Bounds on ground-state properties from bounds on energies

Example 1: VH₄ (doublet), in 6-31G

VH₄, tetrahedral at the metal. Its nuclei are fixed at these points, in Å:
V 0 0 0
H2 0.97 0.97 −0.97
H3 −0.97 −0.97 −0.97
H4 0.97 −0.97 0.97
H5 −0.97 0.97 0.97
We keep 9 electrons in 26 localized ROHF/6-31G orbitals of the doublet, and freeze 18 core electrons. Filled in Hartree–Fock: 1 = σ(V–H2), 2 = σ(V–H3), 3 = σ(V–H4), 4 = σ(V–H5). Half filled: 5 = dz²(V). Empty: 6 = dx²−y²(V), 7 = σ*(V–H2), 8 = σ*(V–H3), 9 = σ*(V–H4), 10 = σ*(V–H5). Outer (empty, and beyond the valence shells): 11–22 = s, px, py, pz, px′, py′, pz′, dxy, dyz, dz², dxz, dx²−y² on V; 23 = s on H2; 24 = s on H3; 25 = s on H4; 26 = s on H5.

H is the Hamiltonian in these orbitals, defined by its integrals rounded to doubles, and E₀ is its lowest doublet energy, in this finite basis and not the continuum. Energies are in millihartree, measured from the Hartree–Fock energy, rounded to −944.89080 hartree. Hartree–Fock means the solution that our iterations reach, which need not be the lowest. Bounds are proved, rounding errors included, and other numbers are only computed. The bounds are rounded outwards, and the windows between them come from the printed numbers. A solve can stop short of its optimum, usually by under 0.1 millihartree, so two solves of the same program can differ slightly.

A lower bound L comes from a semidefinite program that writes H − L as a sum of squares, plus terms that vanish at this electron number and spin. The P, Q and G conditions supply the squares O†O in which O is a sum of terms a_p a_q (P), of terms a†_p a†_q (Q), or of terms a†_p a_q and a constant (G). The T2′ condition supplies (C + u)†(C + u) + (C + v)(C + v)†, whose three-body parts cancel. Here C is a sum of cubic terms a†_p a_q a_r, and u and v are sums of single annihilators. We take the state with S_z = S, and use the terms of T2′ that change S_z by ½. The dual program minimizes the energy over one- and two-electron density matrices that give the vanishing terms a zero mean and no allowed square a negative one. No real state need have these relaxed density matrices.

An upper bound comes from a trial state, for which we try two or more choices of orbitals and starting point, suggested by a rough solve with T2′, and keep the most promising. Apart from the bound, we compute the state's second-order perturbation correction, from a random sample of its terms if there are too many to sum. After the rough solve, each solve starts near the trial state's density matrices or from an earlier solution, so a relaxed value that hardly affects the lower bound can stay too close to the trial state's.

A selected-CI trial state of about 1 million determinants in natural orbitals gives E₀ ≤ −187.99, and second-order perturbation theory would lower its energy by 0.46. P, Q and G give E₀ ≥ −232.24, so the window between the bounds is 44.25 wide. Adding T2′ gives E₀ ≥ −192.67, a window of 4.68.

To bound the mean of an observable A, let E(λ) be the lowest doublet energy of H + λ(A − m), where m is the trial state's mean, rounded. Every lowest doublet of H has E(λ) ≤ E₀ + λ(⟨A⟩ − m), and E₀ ≤ U = −187.99. So a lower bound L on E(λ) gives ⟨A⟩ ≥ m − (U − L)/λ if λ > 0, and ⟨A⟩ ≤ m + (U − L)/|λ| if λ < 0.

If the window is W at λ = 0 and L falls by χλ²/2, the best |λ| is √(2W/χ), which bounds ⟨A⟩ to within √(2Wχ). We estimate χ as 2σ²/Δ, where σ² is the squared norm of (A − m)ψ and Δ is its mean excitation energy, both within the determinants of the trial state ψ. Each solve also gives the relaxed mean of A, and so that of H itself, which is L − λ(relaxed mean of A − m). At the best λ this equals U. So we raise |λ| if it lies below U, and lower |λ| if it lies above. For each sign we stop when it is near U, when the relaxed mean of A is nearly at the end of its range, or after four tries.

Observable 1 is the probability n↑n↓ that σ(V–H2) holds two electrons. Its mean is 1.000 in Hartree–Fock and m = 0.929 in the trial state. The relaxed density matrices give 0.890 with P, Q and G, and 0.915 with T2′. Here σ² = 0.047 and Δ = 840, so χ ≈ 1.1×10⁻⁴.

With P, Q and G, W ≈ 44, so we start at |λ| = 890 and expect ±0.098.
λ | relaxed mean of A | E(λ) ≥ | ⟨A⟩ | relaxed mean of H − U
890 | 0.001 | −957.71 | ≥ m − 769.72/890 ≥ 0.064 | 56
560 | 0.003 | −651.68 | ≥ m − 463.69/560 ≥ 0.100 | 55
360 | 0.008 | −466.89 | ≥ m − 278.90/360 ≥ 0.154 | 53
230 | 0.025 | −347.95 | ≥ m − 159.96/230 ≥ 0.233 | 48
−890 | 0.984 | −265.44 | ≤ m + 77.45/890 ≤ 1.017 | −28
−1600 | 0.991 | −307.45 | ≤ m + 119.46/1600 ≤ 1.004 | −20
−2200 | 0.993 | −345.39 | ≤ m + 157.40/2200 ≤ 1.001 | −17
−2800 | 0.995 | −384.54 | ≤ m + 196.55/2800 ≤ 1.000 | −12
So 0.233 ≤ ⟨A⟩ ≤ 1.000. The upper end is no news, as A ≤ 1 in any state.

With T2′, W ≈ 4.7, so we start at |λ| = 290 and expect ±0.032.
λ | relaxed mean of A | E(λ) ≥ | ⟨A⟩ | relaxed mean of H − U
290 | 0.010 | −362.26 | ≥ m − 174.27/290 ≥ 0.328 | 92.2
55 | 0.867 | −194.51 | ≥ m − 6.52/55 ≥ 0.810 | −3.1
86 | 0.792 | −197.39 | ≥ m − 9.40/86 ≥ 0.819 | 2.4
76 | 0.828 | −196.19 | ≥ m − 8.20/76 ≥ 0.821 | −0.5
−290 | 0.968 | −198.82 | ≤ m + 10.83/290 ≤ 0.967 | 0.5
So 0.821 ≤ ⟨A⟩ ≤ 0.967.

Observable 2 is the bond order, half the occupation of σ(V–H3) minus half that of σ*(V–H3). Its mean is 1.000 in Hartree–Fock and m = 0.909 in the trial state. The relaxed density matrices give 0.855 with P, Q and G, and 0.896 with T2′. Here σ² = 0.087 and Δ = 890, so χ ≈ 2.0×10⁻⁴.

With P, Q and G, W ≈ 44, so we start at |λ| = 660 and expect ±0.13.
λ | relaxed mean of A | E(λ) ≥ | ⟨A⟩ | relaxed mean of H − U
660 | −0.695 | −847.82 | ≥ m − 659.83/660 ≥ −0.091 | 399
190 | 0.362 | −275.80 | ≥ m − 87.81/190 ≥ 0.446 | 16
160 | 0.502 | −261.59 | ≥ m − 73.60/160 ≥ 0.449 | −8
−660 | 0.974 | −255.40 | ≤ m + 67.41/660 ≤ 1.012 | −25
−1000 | 0.983 | −279.34 | ≤ m + 91.35/1000 ≤ 1.001 | −17
−1300 | 0.987 | −302.20 | ≤ m + 114.21/1300 ≤ 0.997 | −13
−1600 | 0.990 | −326.07 | ≤ m + 138.08/1600 ≤ 0.996 | −8
So 0.449 ≤ ⟨A⟩ ≤ 0.996.

With T2′, W ≈ 4.7, so we start at |λ| = 220 and expect ±0.043.
λ | relaxed mean of A | E(λ) ≥ | ⟨A⟩ | relaxed mean of H − U
220 | 0.199 | −245.79 | ≥ m − 57.80/220 ≥ 0.646 | 98.4
40 | 0.864 | −193.78 | ≥ m − 5.79/40 ≥ 0.764 | −4.0
76 | 0.816 | −196.18 | ≥ m − 8.19/76 ≥ 0.801 | −1.1
94 | 0.782 | −198.17 | ≥ m − 10.18/94 ≥ 0.800 | 1.8
−220 | 0.955 | −198.03 | ≤ m + 10.04/220 ≤ 0.955 | 0.1
So 0.801 ≤ ⟨A⟩ ≤ 0.955.

Observable 3 is the number of electrons in the orbitals that Hartree–Fock leaves empty. Its mean is 0.000 in Hartree–Fock and m = 0.416 in the trial state. The relaxed density matrices give 1.073 with P, Q and G, and 0.667 with T2′. Here σ² = 0.72 and Δ = 960, so χ ≈ 0.0015.

With P, Q and G, W ≈ 44, so we start at |λ| = 240 and expect ±0.36.
λ | relaxed mean of A | E(λ) ≥ | ⟨A⟩ | relaxed mean of H − U
240 | 0.193 | −243.15 | ≥ m − 55.16/240 ≥ 0.186 | −2
−240 | 5.215 | −879.93 | ≤ m + 691.94/240 ≤ 3.300 | 460
−63 | 1.933 | −307.83 | ≤ m + 119.84/63 ≤ 2.319 | −24
−87 | 2.235 | −347.63 | ≤ m + 159.64/87 ≤ 2.251 | −1
So 0.186 ≤ ⟨A⟩ ≤ 2.251.

With T2′, W ≈ 4.7, so we start at |λ| = 79 and expect ±0.12.
λ | relaxed mean of A | E(λ) ≥ | ⟨A⟩ | relaxed mean of H − U
79 | 0.291 | −195.72 | ≥ m − 7.73/79 ≥ 0.318 | 2.1
64 | 0.313 | −194.02 | ≥ m − 6.03/64 ≥ 0.321 | 0.6
−79 | 1.931 | −286.08 | ≤ m + 98.09/79 ≤ 1.658 | 21.6
−31 | 1.576 | −223.11 | ≤ m + 35.12/31 ≤ 1.549 | 0.8
So 0.321 ≤ ⟨A⟩ ≤ 1.549.

Observable 4 is the number of electrons in the outer orbitals. Its mean is 0.000 in Hartree–Fock and m = 0.072 in the trial state. The relaxed density matrices give 0.124 with P, Q and G, and 0.081 with T2′. Here σ² = 0.092 and Δ = 1600, so χ ≈ 1.2×10⁻⁴.

With P, Q and G, W ≈ 44, so we start at |λ| = 860 and expect ±0.10.
λ | relaxed mean of A | E(λ) ≥ | ⟨A⟩ | relaxed mean of H − U
860 | 0.027 | −246.14 | ≥ m − 58.15/860 ≥ 0.004 | −19
1200 | 0.019 | −262.88 | ≥ m − 74.89/1200 ≥ 0.009 | −11
1400 | 0.016 | −273.80 | ≥ m − 85.81/1400 ≥ 0.010 | −7
−860 | 7.772 | −2965.92 | ≤ m + 2777.93/860 ≤ 3.303 | 3844
−86 | 0.176 | −238.72 | ≤ m + 50.73/86 ≤ 0.662 | −42
−210 | 0.544 | −266.46 | ≤ m + 78.47/210 ≤ 0.446 | 21
−180 | 0.370 | −255.11 | ≤ m + 67.12/180 ≤ 0.445 | −13
So 0.010 ≤ ⟨A⟩ ≤ 0.445.

With T2′, W ≈ 4.7, so we start at |λ| = 280 and expect ±0.034.
λ | relaxed mean of A | E(λ) ≥ | ⟨A⟩ | relaxed mean of H − U
280 | 0.046 | −195.91 | ≥ m − 7.92/280 ≥ 0.043 | −0.6
−280 | 1.044 | −258.47 | ≤ m + 70.48/280 ≤ 0.324 | 201.7
−35 | 0.090 | −193.11 | ≤ m + 5.12/35 ≤ 0.219 | −4.5
−92 | 0.108 | −194.60 | ≤ m + 6.61/92 ≤ 0.144 | −3.3
−120 | 0.122 | −195.79 | ≤ m + 7.80/120 ≤ 0.137 | −1.8
So 0.043 ≤ ⟨A⟩ ≤ 0.137.

Observable 5 is the ionic weight, the sum of n↑n↓ over the orbitals (σ(V–H3) ± σ*(V–H3))/√2, which lie mostly at the bond's two ends. Its mean is 0.500 in Hartree–Fock and m = 0.367 in the trial state. The relaxed density matrices give 0.349 with P, Q and G, and 0.365 with T2′. Here σ² = 0.15 and Δ = 940, so χ ≈ 3.2×10⁻⁴.

With P, Q and G, W ≈ 44, so we start at |λ| = 520 and expect ±0.17.
λ | relaxed mean of A | E(λ) ≥ | ⟨A⟩ | relaxed mean of H − U
520 | 0.030 | −347.68 | ≥ m − 159.69/520 ≥ 0.059 | 16
440 | 0.044 | −321.28 | ≥ m − 133.29/440 ≥ 0.064 | 9
−520 | 1.780 | −654.95 | ≤ m + 466.96/520 ≤ 1.265 | 268
−180 | 0.855 | −265.25 | ≤ m + 77.26/180 ≤ 0.797 | 11
So 0.064 ≤ ⟨A⟩ ≤ 0.797.

With T2′, W ≈ 4.7, so we start at |λ| = 170 and expect ±0.055.
λ | relaxed mean of A | E(λ) ≥ | ⟨A⟩ | relaxed mean of H − U
170 | 0.246 | −203.42 | ≥ m − 15.43/170 ≥ 0.276 | 5.1
110 | 0.286 | −197.37 | ≥ m − 9.38/110 ≥ 0.281 | −0.5
−170 | 0.867 | −218.39 | ≤ m + 30.40/170 ≤ 0.546 | 54.6
−42 | 0.399 | −193.25 | ≤ m + 5.26/42 ≤ 0.493 | −3.9
−75 | 0.431 | −194.81 | ≤ m + 6.82/75 ≤ 0.458 | −2.0
−88 | 0.445 | −195.74 | ≤ m + 7.75/88 ≤ 0.456 | −0.9
So 0.281 ≤ ⟨A⟩ ≤ 0.456.

Observable 6 is the occupation of outer py(V). Its mean is 0.000 in Hartree–Fock and m = 0.009 in the trial state. The relaxed density matrices give 0.020 with P, Q and G, and 0.010 with T2′. Here σ² = 0.0096 and Δ = 1000, so χ ≈ 1.9×10⁻⁵.

With P, Q and G, W ≈ 44, so we start at |λ| = 2200 and expect ±0.041.
λ | relaxed mean of A | E(λ) ≥ | ⟨A⟩ | relaxed mean of H − U
2200 | 0.001 | −244.48 | ≥ m − 56.49/2200 ≥ −0.017 | −39
−2200 | 1.981 | −3799.55 | ≤ m + 3611.56/2200 ≤ 1.651 | 727
−460 | 1.643 | −435.83 | ≤ m + 247.84/460 ≤ 0.548 | 504
−110 | 0.038 | −234.32 | ≤ m + 46.33/110 ≤ 0.431 | −43
−260 | 0.314 | −249.60 | ≤ m + 61.61/260 ≤ 0.246 | 18
So −0.017 ≤ ⟨A⟩ ≤ 0.246. The lower end is no news, as A ≥ 0 in any state.

With T2′, W ≈ 4.7, so we start at |λ| = 700 and expect ±0.013.
λ | relaxed mean of A | E(λ) ≥ | ⟨A⟩ | relaxed mean of H − U
700 | 0.0027 | −195.33 | ≥ m − 7.34/700 ≥ −0.002 | −2.9
1200 | 0.0015 | −198.81 | ≥ m − 10.82/1200 ≥ −0.001 | −1.8
−700 | 1.9058 | −820.30 | ≤ m + 632.31/700 ≤ 0.913 | 695.4
−70 | 0.013 | −192.83 | ≤ m + 4.84/70 ≤ 0.079 | −4.6
−180 | 0.023 | −193.71 | ≤ m + 5.72/180 ≤ 0.041 | −3.2
−240 | 0.097 | −195.48 | ≤ m + 7.49/240 ≤ 0.041 | 13.6
So −0.001 ≤ ⟨A⟩ ≤ 0.041. The lower end is no news, as A ≥ 0 in any state.

Example 2: SiF at 1.48 Å (doublet), in cc-pVDZ

The definitions and methods carry over from above, with every symbol now referring to this example.

SiF, with its nuclei 1.48 Å apart along z. Its nuclei are fixed at these points, in Å:
Si 0 0 −0.579
F 0 0 0.901
We keep 11 electrons in 26 localized ROHF/cc-pVDZ orbitals of the doublet, and freeze 12 core electrons. Filled in Hartree–Fock: 1 = s(Si), 2 = σ(Si–F), 3 = sp(F), 4 = px(F), 5 = py(F). Half filled: 6 = px(Si). Empty: 7 = py(Si), 8 = σ*(Si–F). Outer (empty, and beyond the valence shells): 9–17 = s, px, py, pz, dxy, dyz, dz², dxz, dx²−y² on Si; 18–26 = s, px, py, pz, dxy, dyz, dz², dxz, dx²−y² on F.

Energies are in millihartree, measured from the Hartree–Fock energy, rounded to −388.33305 hartree.

A selected-CI trial state of about 500,000 determinants in natural orbitals gives E₀ ≤ −269.03, and second-order perturbation theory would lower its energy by 1.7. P, Q and G give E₀ ≥ −335.36, so the window between the bounds is 66.33 wide. Adding T2′ gives E₀ ≥ −272.91, a window of 3.88.

Every lowest doublet of H has E(λ) ≤ E₀ + λ(⟨A⟩ − m), and E₀ ≤ U = −269.03.

Observable 1 is the occupation of s(Si). Its mean is 2.000 in Hartree–Fock and m = 1.914 in the trial state. The relaxed density matrices give 1.891 with P, Q and G, and 1.909 with T2′. Here σ² = 0.14 and Δ = 970, so χ ≈ 2.9×10⁻⁴.

With P, Q and G, W ≈ 66, so we start at |λ| = 670 and expect ±0.20.
λ | relaxed mean of A | E(λ) ≥ | ⟨A⟩ | relaxed mean of H − U
670 | 0.061 | −1086.51 | ≥ m − 817.48/670 ≥ 0.693 | 424
220 | 1.408 | −370.04 | ≥ m − 101.01/220 ≥ 1.454 | 10
−670 | 1.976 | −361.07 | ≤ m + 92.04/670 ≤ 2.052 | −50
−1500 | 1.989 | −418.97 | ≤ m + 149.94/1500 ≤ 2.014 | −37
−2400 | 1.994 | −488.71 | ≤ m + 219.68/2400 ≤ 2.006 | −28
−3300 | 1.996 | −561.40 | ≤ m + 292.37/3300 ≤ 2.003 | −22
So 1.454 ≤ ⟨A⟩ ≤ 2.003. The upper end is no news, as A ≤ 2 in any state.

With T2′, W ≈ 3.9, so we start at |λ| = 160 and expect ±0.048.
λ | relaxed mean of A | E(λ) ≥ | ⟨A⟩ | relaxed mean of H − U
160 | 1.742 | −282.72 | ≥ m − 13.69/160 ≥ 1.828 | 13.8
69 | 1.873 | −274.33 | ≥ m − 5.30/69 ≥ 1.837 | −2.5
97 | 1.848 | −275.80 | ≥ m − 6.77/97 ≥ 1.844 | −0.4
−160 | 1.947 | −275.59 | ≤ m + 6.56/160 ≤ 1.955 | −1.3
−200 | 1.952 | −277.01 | ≤ m + 7.98/200 ≤ 1.954 | −0.4
So 1.844 ≤ ⟨A⟩ ≤ 1.954.

Observable 2 is the number of electrons in the orbitals that Hartree–Fock leaves empty. Its mean is 0.000 in Hartree–Fock and m = 0.197 in the trial state. The relaxed density matrices give 0.721 with P, Q and G, and 0.730 with T2′. Here σ² = 0.36 and Δ = 2700, so χ ≈ 2.7×10⁻⁴.

With P, Q and G, W ≈ 66, so we start at |λ| = 700 and expect ±0.19.
λ | relaxed mean of A | E(λ) ≥ | ⟨A⟩ | relaxed mean of H − U
700 | 0.085 | −366.64 | ≥ m − 97.61/700 ≥ 0.057 | −19
850 | 0.075 | −384.25 | ≥ m − 115.22/850 ≥ 0.061 | −12
−700 | 4.238 | −2034.16 | ≤ m + 1765.13/700 ≤ 2.719 | 1064
−150 | 1.251 | −478.86 | ≤ m + 209.83/150 ≤ 1.596 | −52
−260 | 2.043 | −620.73 | ≤ m + 351.70/260 ≤ 1.550 | 128
−210 | 1.404 | −545.39 | ≤ m + 276.36/210 ≤ 1.513 | −23
So 0.061 ≤ ⟨A⟩ ≤ 1.513.

With T2′, W ≈ 3.9, so we start at |λ| = 170 and expect ±0.046.
λ | relaxed mean of A | E(λ) ≥ | ⟨A⟩ | relaxed mean of H − U
170 | 0.138 | −277.11 | ≥ m − 8.08/170 ≥ 0.149 | 2.0
140 | 0.146 | −275.46 | ≥ m − 6.43/140 ≥ 0.151 | 0.7
−170 | 1.204 | −436.65 | ≤ m + 167.62/170 ≤ 1.183 | 3.6
−120 | 1.177 | −387.05 | ≤ m + 118.02/120 ≤ 1.181 | −0.4
So 0.151 ≤ ⟨A⟩ ≤ 1.181.

Observable 3 is the dipole moment along z, in atomic units, with the nuclei and any core included. Its mean is −0.219 in Hartree–Fock and m = −0.157 in the trial state. The relaxed density matrices give −0.113 with P, Q and G, and −0.149 with T2′. Here σ² = 6.0 and Δ = 1000, so χ ≈ 0.012.

With P, Q and G, W ≈ 66, so we start at |λ| = 100 and expect ±1.3.
λ | relaxed mean of A | E(λ) ≥ | ⟨A⟩ | relaxed mean of H − U
100 | −2.108 | −431.61 | ≥ m − 162.58/100 ≥ −1.783 | 33
80 | −1.713 | −396.54 | ≥ m − 127.51/80 ≥ −1.751 | −3
−100 | 2.130 | −448.83 | ≤ m + 179.80/100 ≤ 1.641 | 49
−74 | 1.509 | −397.53 | ≤ m + 128.50/74 ≤ 1.580 | −5
So −1.751 ≤ ⟨A⟩ ≤ 1.580.

With T2′, W ≈ 3.9, so we start at |λ| = 25 and expect ±0.31.
λ | relaxed mean of A | E(λ) ≥ | ⟨A⟩ | relaxed mean of H − U
25 | −0.648 | −278.94 | ≥ m − 9.91/25 ≥ −0.554 | 2.4
19 | −0.529 | −276.35 | ≥ m − 7.32/19 ≥ −0.543 | −0.3
−25 | 0.362 | −279.48 | ≤ m + 10.45/25 ≤ 0.261 | 2.5
−19 | 0.239 | −276.71 | ≤ m + 7.68/19 ≤ 0.248 | −0.2
So −0.543 ≤ ⟨A⟩ ≤ 0.248.

Observable 4 is the net charge of Si, from intrinsic atomic orbitals (built on a minimal ANO-RCC basis), with any outer orbital counted on its own atom. Its mean is 0.544 in Hartree–Fock and m = 0.471 in the trial state. The relaxed density matrices give 0.423 with P, Q and G, and 0.468 with T2′. Here σ² = 0.41 and Δ = 1200, so χ ≈ 6.8×10⁻⁴.

With P, Q and G, W ≈ 66, so we start at |λ| = 440 and expect ±0.30.
λ | relaxed mean of A | E(λ) ≥ | ⟨A⟩ | relaxed mean of H − U
440 | −0.398 | −521.84 | ≥ m − 252.81/440 ≥ −0.104 | 130
240 | 0.026 | −391.00 | ≥ m − 121.97/240 ≥ −0.038 | −15
270 | −0.034 | −405.27 | ≥ m − 136.24/270 ≥ −0.034 | 0
−440 | 0.752 | −400.13 | ≤ m + 131.10/440 ≤ 0.769 | −7
So −0.034 ≤ ⟨A⟩ ≤ 0.769.

With T2′, W ≈ 3.9, so we start at |λ| = 110 and expect ±0.073.
λ | relaxed mean of A | E(λ) ≥ | ⟨A⟩ | relaxed mean of H − U
110 | 0.322 | −280.86 | ≥ m − 11.83/110 ≥ 0.363 | 4.6
72 | 0.377 | −276.28 | ≥ m − 7.25/72 ≥ 0.370 | −0.5
−110 | 0.574 | −278.66 | ≤ m + 9.63/110 ≤ 0.559 | 1.7
−90 | 0.557 | −276.75 | ≤ m + 7.72/90 ≤ 0.557 | 0.0
So 0.370 ≤ ⟨A⟩ ≤ 0.557.

Observable 5 is the number of electrons in the outer orbitals. Its mean is 0.000 in Hartree–Fock and m = 0.116 in the trial state. The relaxed density matrices give 0.157 with P, Q and G, and 0.129 with T2′. Here σ² = 0.19 and Δ = 3900, so χ ≈ 9.7×10⁻⁵.

With P, Q and G, W ≈ 66, so we start at |λ| = 1200 and expect ±0.11.
λ | relaxed mean of A | E(λ) ≥ | ⟨A⟩ | relaxed mean of H − U
1200 | 0.052 | −370.22 | ≥ m − 101.19/1200 ≥ 0.031 | −24
1500 | 0.044 | −390.75 | ≥ m − 121.72/1500 ≥ 0.034 | −14
1700 | 0.040 | −405.58 | ≥ m − 136.55/1700 ≥ 0.035 | −7
−1200 | 6.007 | −3190.92 | ≤ m + 2921.89/1200 ≤ 2.551 | 4147
−120 | 0.195 | −342.44 | ≤ m + 73.41/120 ≤ 0.728 | −64
−330 | 0.368 | −372.85 | ≤ m + 103.82/330 ≤ 0.431 | −21
−430 | 1.205 | −435.11 | ≤ m + 166.08/430 ≤ 0.503 | 302
So 0.035 ≤ ⟨A⟩ ≤ 0.431.

With T2′, W ≈ 3.9, so we start at |λ| = 280 and expect ±0.028.
λ | relaxed mean of A | E(λ) ≥ | ⟨A⟩ | relaxed mean of H − U
280 | 0.086 | −276.38 | ≥ m − 7.35/280 ≥ 0.089 | 1.0
250 | 0.089 | −275.53 | ≥ m − 6.50/250 ≥ 0.090 | 0.2
−280 | 0.255 | −290.07 | ≤ m + 21.04/280 ≤ 0.192 | 17.9
−110 | 0.159 | −275.86 | ≤ m + 6.83/110 ≤ 0.179 | −2.1
−150 | 0.176 | −277.91 | ≤ m + 8.88/150 ≤ 0.176 | 0.1
So 0.090 ≤ ⟨A⟩ ≤ 0.176.

Example 3: CrClF₃ with its Cr–F5 bond stretched to 2.35 Å (triplet), in the valence orbitals of 6-31G

The definitions and methods carry over from above, with every symbol now referring to this example.

CrClF₃, tetrahedral at the metal, with its Cr–F5 bond stretched from 1.81 to 2.35 Å. Its nuclei are fixed at these points, in Å:
Cr −0.09 −0.278 0
Cl 0.087 1.905 0
F3 −0.989 −0.81 −1.478
F4 −0.989 −0.81 1.478
F5 2.055 −1.237 0
We keep 34 electrons in 22 localized ROHF/6-31G valence orbitals of the triplet, freeze 34 core electrons and leave out everything beyond the span of the intrinsic atomic orbitals (built on a minimal ANO-RCC basis, with no 4p shell on Cr). Filled in Hartree–Fock: 1 = σ(Cr–Cl), 2 = σ(Cr–F3), 3 = σ(Cr–F4), 4 = σ(Cr–F5), 5 = s(Cl), 6 = p(Cl), 7 = pz(Cl), 8 = s(F3), 9 = p(F3), 10 = p′(F3), 11 = s(F4), 12 = p(F4), 13 = p′(F4), 14 = s(F5), 15 = pz(F5), 16 = p(F5). Half filled: 17 = d(Cr), 18 = d′(Cr). Empty: 19 = d′′(Cr), 20 = s(Cr), 21 = σ*(Cr–Cl), 22 = σ*(Cr–F5).

H is the Hamiltonian in these orbitals, defined by its integrals rounded to doubles, and E₀ is its lowest triplet energy, in this finite basis and not the continuum. Energies are in millihartree, measured from the Hartree–Fock energy, rounded to −1800.84255 hartree.

A selected-CI trial state of about 500,000 determinants in natural orbitals gives E₀ ≤ −158.46, and second-order perturbation theory would lower its energy by 0.56. P, Q and G give E₀ ≥ −180.93, so the window between the bounds is 22.47 wide. Adding T2′ gives E₀ ≥ −161.26, a window of 2.80.

To bound the mean of an observable A, let E(λ) be the lowest triplet energy of H + λ(A − m), where m is the trial state's mean, rounded. Every lowest triplet of H has E(λ) ≤ E₀ + λ(⟨A⟩ − m), and E₀ ≤ U = −158.46.

Observable 1 is the occupation of d′′(Cr). Its mean is 0.000 in Hartree–Fock and m = 0.075 in the trial state. The relaxed density matrices give 0.105 with P, Q and G, and 0.082 with T2′. Here σ² = 0.090 and Δ = 920, so χ ≈ 2.0×10⁻⁴.

With P, Q and G, W ≈ 22, so we start at |λ| = 470 and expect ±0.094.
λ | relaxed mean of A | E(λ) ≥ | ⟨A⟩ | relaxed mean of H − U
470 | 0.026 | −194.23 | ≥ m − 35.77/470 ≥ −0.002 | −13
740 | 0.018 | −208.62 | ≥ m − 50.16/740 ≥ 0.007 | −8
940 | 0.015 | −220.34 | ≥ m − 61.88/940 ≥ 0.009 | −5
1100 | 0.013 | −230.15 | ≥ m − 71.69/1100 ≥ 0.009 | −3
−470 | 1.974 | −779.34 | ≤ m + 620.88/470 ≤ 1.397 | 272
−110 | 0.916 | −208.44 | ≤ m + 49.98/110 ≤ 0.530 | 43
−61 | 0.234 | −185.58 | ≤ m + 27.12/61 ≤ 0.520 | −17
−86 | 0.515 | −192.38 | ≤ m + 33.92/86 ≤ 0.470 | 4
So 0.009 ≤ ⟨A⟩ ≤ 0.470.

With T2′, W ≈ 2.8, so we start at |λ| = 170 and expect ±0.033.
λ | relaxed mean of A | E(λ) ≥ | ⟨A⟩ | relaxed mean of H − U
170 | 0.045 | −163.85 | ≥ m − 5.39/170 ≥ 0.043 | −0.3
−170 | 1.046 | −237.40 | ≤ m + 78.94/170 ≤ 0.540 | 86.1
−25 | 0.094 | −161.55 | ≤ m + 3.09/25 ≤ 0.199 | −2.6
−59 | 0.119 | −162.59 | ≤ m + 4.13/59 ≤ 0.145 | −1.5
−73 | 0.141 | −163.34 | ≤ m + 4.88/73 ≤ 0.142 | −0.1
So 0.043 ≤ ⟨A⟩ ≤ 0.142.

Observable 2 is the product S·S′ of the spins in the orbitals (σ(Cr–Cl) ± σ*(Cr–Cl))/√2, which lie mostly at the bond's two ends. Its mean is −0.375 in Hartree–Fock and m = −0.409 in the trial state. The relaxed density matrices give −0.406 with P, Q and G, and −0.407 with T2′. Here σ² = 0.14 and Δ = 960, so χ ≈ 2.9×10⁻⁴.

With P, Q and G, W ≈ 22, so we start at |λ| = 390 and expect ±0.11.
λ | relaxed mean of A | E(λ) ≥ | ⟨A⟩ | relaxed mean of H − U
390 | −0.565 | −216.69 | ≥ m − 58.23/390 ≥ −0.559 | 3
−390 | 0.008 | −283.41 | ≤ m + 124.95/390 ≤ −0.088 | 38
−220 | −0.044 | −215.33 | ≤ m + 56.87/220 ≤ −0.150 | 23
−150 | −0.191 | −194.27 | ≤ m + 35.81/150 ≤ −0.170 | −3
So −0.559 ≤ ⟨A⟩ ≤ −0.170.

With T2′, W ≈ 2.8, so we start at |λ| = 140 and expect ±0.040.
λ | relaxed mean of A | E(λ) ≥ | ⟨A⟩ | relaxed mean of H − U
140 | −0.468 | −165.40 | ≥ m − 6.94/140 ≥ −0.459 | 1.3
110 | −0.456 | −163.81 | ≥ m − 5.35/110 ≥ −0.458 | −0.2
−140 | −0.313 | −167.48 | ≤ m + 9.02/140 ≤ −0.344 | 4.4
−83 | −0.358 | −163.37 | ≤ m + 4.91/83 ≤ −0.349 | −0.7
−93 | −0.352 | −163.92 | ≤ m + 5.46/93 ≤ −0.350 | −0.2
So −0.458 ≤ ⟨A⟩ ≤ −0.350.

Observable 3 is the net charge of Cr, from intrinsic atomic orbitals (built on a minimal ANO-RCC basis, with no 4p shell on Cr), with any outer orbital counted on its own atom. Its mean is 2.099 in Hartree–Fock and m = 1.765 in the trial state. The relaxed density matrices give 1.700 with P, Q and G, and 1.757 with T2′. Here σ² = 0.83 and Δ = 760, so χ ≈ 0.0022.

With P, Q and G, W ≈ 22, so we start at |λ| = 140 and expect ±0.31.
λ | relaxed mean of A | E(λ) ≥ | ⟨A⟩ | relaxed mean of H − U
140 | 1.279 | −219.06 | ≥ m − 60.60/140 ≥ 1.332 | 7
120 | 1.340 | −209.98 | ≥ m − 51.52/120 ≥ 1.335 | −1
−140 | 2.093 | −199.59 | ≤ m + 41.13/140 ≤ 2.059 | 5
So 1.335 ≤ ⟨A⟩ ≤ 2.059.

With T2′, W ≈ 2.8, so we start at |λ| = 50 and expect ±0.11.
λ | relaxed mean of A | E(λ) ≥ | ⟨A⟩ | relaxed mean of H − U
50 | 1.617 | −165.17 | ≥ m − 6.71/50 ≥ 1.630 | 0.7
−50 | 1.893 | −164.25 | ≤ m + 5.79/50 ≤ 1.881 | 0.6
So 1.630 ≤ ⟨A⟩ ≤ 1.881.

Observable 4 is the probability n↑n↓ that σ*(Cr–Cl) holds two electrons. Its mean is 0.000 in Hartree–Fock and m = 0.022 in the trial state. The relaxed density matrices give 0.031 with P, Q and G, and 0.023 with T2′. Here σ² = 0.021 and Δ = 810, so χ ≈ 5.2×10⁻⁵.

With P, Q and G, W ≈ 22, so we start at |λ| = 920 and expect ±0.048.
λ | relaxed mean of A | E(λ) ≥ | ⟨A⟩ | relaxed mean of H − U
920 | 0.002 | −193.90 | ≥ m − 35.44/920 ≥ −0.017 | −17
2100 | 0.001 | −218.31 | ≥ m − 59.85/2100 ≥ −0.007 | −16
−920 | 0.987 | −826.75 | ≤ m + 668.29/920 ≤ 0.749 | 220
−250 | 0.529 | −205.91 | ≤ m + 47.45/250 ≤ 0.212 | 79
−110 | 0.074 | −184.12 | ≤ m + 25.66/110 ≤ 0.256 | −20
−180 | 0.130 | −189.42 | ≤ m + 30.96/180 ≤ 0.194 | −12
So −0.007 ≤ ⟨A⟩ ≤ 0.194. The lower end is no news, as A ≥ 0 in any state.

With T2′, W ≈ 2.8, so we start at |λ| = 330 and expect ±0.017.
λ | relaxed mean of A | E(λ) ≥ | ⟨A⟩ | relaxed mean of H − U
330 | 0.0083 | −164.00 | ≥ m − 5.54/330 ≥ 0.005 | −1.0
420 | 0.0068 | −165.32 | ≥ m − 6.86/420 ≥ 0.005 | −0.5
−330 | 0.9545 | −232.75 | ≤ m + 74.29/330 ≤ 0.248 | 233.4
−33 | 0.026 | −161.33 | ≤ m + 2.87/33 ≤ 0.109 | −2.7
−93 | 0.034 | −161.81 | ≤ m + 3.35/93 ≤ 0.059 | −2.2
−130 | 0.041 | −162.38 | ≤ m + 3.92/130 ≤ 0.053 | −1.4
So 0.005 ≤ ⟨A⟩ ≤ 0.053.

Observable 5 is the bond order, half the occupation of σ(Cr–Cl) minus half that of σ*(Cr–Cl). Its mean is 1.000 in Hartree–Fock and m = 0.904 in the trial state. The relaxed density matrices give 0.879 with P, Q and G, and 0.899 with T2′. Here σ² = 0.11 and Δ = 800, so χ ≈ 2.8×10⁻⁴.

With P, Q and G, W ≈ 22, so we start at |λ| = 400 and expect ±0.11.
λ | relaxed mean of A | E(λ) ≥ | ⟨A⟩ | relaxed mean of H − U
400 | −0.347 | −415.36 | ≥ m − 256.90/400 ≥ 0.261 | 244
100 | 0.759 | −188.12 | ≥ m − 29.66/100 ≥ 0.607 | −15
150 | 0.591 | −199.32 | ≥ m − 40.86/150 ≥ 0.631 | 6
140 | 0.620 | −196.31 | ≥ m − 37.85/140 ≥ 0.633 | 2
−400 | 0.961 | −192.94 | ≤ m + 34.48/400 ≤ 0.991 | −12
−590 | 0.971 | −204.80 | ≤ m + 46.34/590 ≤ 0.983 | −7
−710 | 0.975 | −213.14 | ≤ m + 54.68/710 ≤ 0.982 | −4
So 0.633 ≤ ⟨A⟩ ≤ 0.982.

With T2′, W ≈ 2.8, so we start at |λ| = 140 and expect ±0.040.
λ | relaxed mean of A | E(λ) ≥ | ⟨A⟩ | relaxed mean of H − U
140 | 0.711 | −170.46 | ≥ m − 12.00/140 ≥ 0.818 | 15.0
51 | 0.869 | −162.20 | ≥ m − 3.74/51 ≥ 0.830 | −2.0
76 | 0.847 | −163.35 | ≥ m − 4.89/76 ≥ 0.839 | −0.6
−140 | 0.937 | −163.64 | ≤ m + 5.18/140 ≤ 0.941 | −0.6
So 0.839 ≤ ⟨A⟩ ≤ 0.941.

Observable 6 is the ionic weight, the sum of n↑n↓ over the orbitals (σ(Cr–F5) ± σ*(Cr–F5))/√2, which lie mostly at the bond's two ends. Its mean is 0.500 in Hartree–Fock and m = 0.373 in the trial state. The relaxed density matrices give 0.381 with P, Q and G, and 0.376 with T2′. Here σ² = 0.24 and Δ = 1100, so χ ≈ 4.4×10⁻⁴.

With P, Q and G, W ≈ 22, so we start at |λ| = 320 and expect ±0.14.
λ | relaxed mean of A | E(λ) ≥ | ⟨A⟩ | relaxed mean of H − U
320 | 0.121 | −222.91 | ≥ m − 64.45/320 ≥ 0.171 | 16
230 | 0.184 | −202.88 | ≥ m − 44.42/230 ≥ 0.179 | −1
−320 | 1.947 | −502.89 | ≤ m + 344.43/320 ≤ 1.450 | 159
−100 | 0.841 | −194.51 | ≤ m + 36.05/100 ≤ 0.734 | 11
−80 | 0.614 | −187.81 | ≤ m + 29.35/80 ≤ 0.740 | −10
−91 | 0.709 | −190.90 | ≤ m + 32.44/91 ≤ 0.730 | −2
So 0.179 ≤ ⟨A⟩ ≤ 0.730.

With T2′, W ≈ 2.8, so we start at |λ| = 110 and expect ±0.050.
λ | relaxed mean of A | E(λ) ≥ | ⟨A⟩ | relaxed mean of H − U
110 | 0.302 | −165.19 | ≥ m − 6.73/110 ≥ 0.311 | 1.1
92 | 0.311 | −164.00 | ≥ m − 5.54/92 ≥ 0.312 | 0.2
−110 | 0.818 | −169.90 | ≤ m + 11.44/110 ≤ 0.477 | 37.5
−25 | 0.395 | −161.54 | ≤ m + 3.08/25 ≤ 0.497 | −2.5
−50 | 0.418 | −162.38 | ≤ m + 3.92/50 ≤ 0.452 | −1.7
−61 | 0.431 | −162.94 | ≤ m + 4.48/61 ≤ 0.447 | −0.9
So 0.312 ≤ ⟨A⟩ ≤ 0.447.